A particle in a dodecomino

A · · · ·
B C D E F
G H · · ·
I J · · ·
K L · · ·

A to L are unit squares. Bound the lowest eigenvalue λ of the continuum −∇² in the lettered region, with ψ = 0 on its walls. How much does λ rise when one square is removed?

Bounds, including those on each rise, are rounded outwards (lower ones down, upper ones up). Gaps and rises come from the printed bounds.

Enlarging the region lowers λ, so the enclosing 5×5 box gives λ ≥ π²(1/25 + 1/25) ≥ 0.7895. Rounding it into a disc of the same area 12 also lowers it (Faber–Krahn), so λ ≥ 2.4048²π/12 ≥ 1.514. Along a wall-to-wall chord of length ℓ, the kinetic energy is at least π²/ℓ² per unit probability. Summed over the axis-parallel chords through a point, 1/ℓ² is 1/25 + 1/25 = 2/25 in B; 1/25 + 1/16 = 41/400 in C; 1/25 + 1/4 = 29/100 in G, I and K; 1/16 + 1/4 = 5/16 in H, J and L; 1/25 + 1 = 26/25 in A, D, E and F. So λ ≥ 2π²/25 ≥ 0.7895.

The inscribed 2×4 rectangle BCGHIJKL gives λ ≤ 5π²/16 ≤ 3.085. A better trial state mixes the normalized ground states of three rectangles, each extended by zero: u₁ on BCGHIJKL (2×4, level 3.085), u₂ on ABGIK (1×5, level 10.27) and u₃ on BCDEF (5×1, level 10.27). Where they overlap, (∫uᵢuⱼ, ∫∇uᵢ·∇uⱼ) is (0.558, 1.60) for u₁u₂; (0.109, 0.111) for u₁u₃; (0.0795, 0.0629) for u₂u₃. These are rounded to the safe side, and ψ = 50u₁ + u₂ + 2u₃ has ∫ψ² ≥ 2582.918 and ∫|∇ψ|² ≤ 7946.3016, so λ ≤ 3.077.

Hersch's method gives each shared edge its own number p, and adds p∫ψ² over that edge to the energy on one side and −p∫ψ² on the other, which changes nothing in total. Each square then separates into intervals with these Robin coefficients at their ends (∞ at walls), and λ is at least the lowest square's level. The table gives each interval's two coefficients and its ground state, with rounded constants and coordinates measured within the square, and adds up the exact levels, each rounded down.

square | x ends: ground state | y ends: ground state | level ≥
A | (∞, ∞): sin(πx) | (−2.65, ∞): sinh(2.62(1−y)) | 9.869 − 6.876 = 2.993
B | (∞, 0.13): sin(1.65x) | (−0.61, 2.65): sin(0.500(1−y) + 0.19) | 2.720 + 0.250 = 2.970
C | (−0.13, 2.62): sin(1.06(1−x) + 0.39) | (−0.29, ∞): sin(1.36(1−y)) | 1.131 + 1.851 = 2.982
D | (−2.62, 2.62): exp(−2.62x) | (∞, ∞): sin(πy) | −6.865 + 9.869 = 3.004
E | (−2.62, 2.65): sinh(2.62(1−x) + 2.6) | (∞, ∞): sin(πy) | −6.864 + 9.869 = 3.005
F | (−2.65, ∞): sinh(2.62(1−x)) | (∞, ∞): sin(πy) | −6.876 + 9.869 = 2.993
G | (∞, −0.07): sin(1.52x) | (0.12, 0.61): cos(0.800y − 0.15) | 2.325 + 0.640 = 2.965
H | (0.07, ∞): sin(1.61(1−x)) | (0.09, 0.29): cos(0.600y − 0.15) | 2.605 + 0.359 = 2.964
I | (∞, 0.01): sin(1.58x) | (0.82, −0.12): cos(0.696y − 0.87) | 2.487 + 0.484 = 2.971
J | (−0.01, ∞): sin(1.56(1−x)) | (0.82, −0.09): cos(0.724y − 0.85) | 2.447 + 0.524 = 2.971
K | (∞, 0): sin(πx/2) | (∞, −0.82): sin(0.722y) | 2.467 + 0.520 = 2.987
L | (0, ∞): cos(πx/2) | (∞, −0.82): sin(0.722y) | 2.467 + 0.520 = 2.987

Hence λ ≥ 2.964, set by H. Subdividing tightens this. Each row below uses the optimal p on its grid for the lower bound, and Rayleigh–Ritz with piecewise biquadratic functions for the upper one. Graded parts grow as 1:3:5:… from both ends.

parts per side | numbers p | functions | lower | upper | gap/upper | time
1 | 14 | 29 | 2.971 | 3.048 | 2.5% | 7 ms
2 equal | 76 | 153 | 2.988 | 3.023 | 1.2% | 20 ms
4 equal | 344 | 689 | 3.003 | 3.019 | 0.53% | 40 ms
8 equal | 1456 | 2913 | 3.0105 | 3.0174 | 0.23% | 0.1 s
8 graded | 1456 | 2913 | 3.0135 | 3.0168 | 0.11% | 0.1 s
16 graded | 5984 | 11969 | 3.01572 | 3.01664 | 0.030% | 0.6 s

The certificate's 2.964 closes 96% of the gap between Faber–Krahn's 1.514 and the upper bound 3.01664.

Removing a square can only raise λ. The same method encloses the new level, here for seven of the squares, favouring the well-occupied ones, beside the (uncertified) probability that each held before. Rises are measured from [3.01572, 3.01664].

removed | probability | lower | upper | rise
A | 0.1% | 3.046 | 3.048 | 0.97% to 1.1%
B, which cuts off A | 6.3% | 3.492 | 3.494 | 15% to 16%
G | 21% | 4.694 | 4.699 | 55% to 56%
H | 21% | 4.694 | 4.699 | 55% to 56%
I | 18% | 4.299 | 4.310 | 42% to 43%
J | 18% | 4.307 | 4.318 | 42% to 44%
K | 3.9% | 3.356 | 3.361 | 11% to 12%